Spin-polarized electrons in the n = 1 Landau level at ν = 1/2 with Rytova–Keldysh repulsion: bounds in the thermodynamic limit

Spin-polarized electrons are restricted to the n = 1 Landau level of the infinite plane, at filling ν = 1/2. In units of the magnetic length ℓ and e²/ℓ, the potential's Fourier transform is 2πf(q)/q with f = 1/(1 + 5 q), the level's form factor is F(q) exp(−q²/4) with F = 1 − (1/2) q², and a uniform background cancels the q = 0 term. Bound e, the least energy per particle of a translation-invariant state.

Bounds are rounded outwards (lower ones down, upper ones up). Gaps come from the printed numbers.

A full level has the exchange energy −X, with X = ½∫ f F² exp(−q²/2) dq ≈ 0.149325 (rounded up), and uniform Hartree–Fock has e₀ = −νX ≈ −0.07466. Fourier components b_G of the local filling add Σ b_G² U(G)/(2ν), where U is the direct minus the exchange potential. These periodic states (the crystals are triangular), averaged over translations, bound e from above. Each shows its first shells with |b_G| > 0.002, with U at the unrounded G, and r collects the other shells and the rounding.
Stripes of wave number 1.2, G ≈ 1.20, 3.60, 6.00: e₀ + 1·[2·0.318²·(−0.257) + 2·0.106²·(−0.193) + 2·0.064²·(−0.134) + r] ≤ −0.132, with r ≈ −0.0007.
Electron crystal, G ≈ 1.90, 3.30, 5.04: e₀ + 1·[6·0.199²·(−0.239) + 6·0.043²·(−0.203) + 12·0.005²·(−0.153) + r] ≤ −0.13391, with r ≈ −0.00017.
Two-electron bubbles, G ≈ 1.35, 2.33, 2.69: e₀ + 1·[6·0.173²·(−0.256) + 6·0.045²·(−0.228) + 6·0.068²·(−0.220) + r] ≤ −0.13549, with r ≈ −0.00599.
Three-electron bubbles, G ≈ 1.10, 1.90, 2.20: e₀ + 1·[6·0.169²·(−0.253) + 6·0.053²·(−0.239) + 6·0.066²·(−0.231) + r] ≤ −0.13445, with r ≈ −0.00637.

The pair projector on relative angular momentum m has the Fourier transform 4π L_m(q²) exp(−q²/2), with Laguerre's L_m. A positive-definite interaction costs at least its Hartree energy less its self-energy, which for that projector is ν − (−1)^m per particle. Pairs with even m don't occur, so their energies can be changed freely, and the others can be lowered. So add any pair energies w_m with w_m ≤ 0 for odd m and P(q) = f F² + 2q Σ w_m L_m(q²) ≥ 0 for q ≥ 0. Then e ≥ −X − (1/2) Σ_even w_m + (3/2) Σ_odd w_m.
With w₀, …, w₄ = −0.006, 0, −0.006, −0.001, 0, Σ w_m L_m(x) = −0.013 + 0.015 x − 0.009 x²/2! + 0.001 x³/3!, at x = q². An exact root count shows P ≥ 0, with local minima of 0.00086 at q ≈ 1.44 and 0.020 at q ≈ 3.32. So e ≥ −0.149325 + (−1/2)·(−0.012) + (3/2)·(−0.001) ≥ −0.14483.

The table gives nearly the best such bound, with w_m to six places, as more m are used, so its rows are separate certificates that can beat the more coarsely rounded working above. It also describes the dual optimum (uncertified): the rings where P = 0, which carry all its structure factor, and its pairs per particle in each channel, which would be 1 without correlations.
m ≤ | e ≥ | gap | first rings, q | pairs, m = 1, 3, … | time
0 | −0.14933 | 23% | – | – | 40 ms
2 | −0.14933 | 23% | – | – | 0.1 s
4 | −0.14455 | 15% | 1.45, 3.15 | 0.70, 0 | 0.3 s
6 | −0.14455 | 15% | 1.45, 3.15 | 0.70, 0, 2.94 | 0.3 s
8 | −0.14455 | 15% | 1.44, 3.15 | 0.70, 0, 2.90, 0.43 | 0.3 s
12 | −0.14450 | 15% | 1.42, 2.99, 3.30 | 0.73, 0, 2.70, 0.60 | 0.2 s
20 | −0.14446 | 15% | 1.41, 3.02, 3.49 | 0.75, 0, 2.53, 0.87 | 0.6 s
32 | −0.14446 | 15% | 1.40, 3.01, 3.50 | 0.75, 0, 2.53, 0.87 | 1 s
So −0.14446 ≤ e ≤ −0.13549, with the lower bound from the row m ≤ 20, whose own certificate isn't printed. Gaps are shares of e₀ − (−0.13549) = 0.06083, and include the trial state's error.

Other fillings, with m ≤ 20:
ν | e ≥ | e ≤ | best state tried
1/6 | −0.13288 | −0.12745 | electron crystal
1/4 | −0.13944 | −0.13121 | electron crystal
1/3 | −0.14167 | −0.13208 | electron crystal
2/5 | −0.14286 | −0.13356 | two-electron bubbles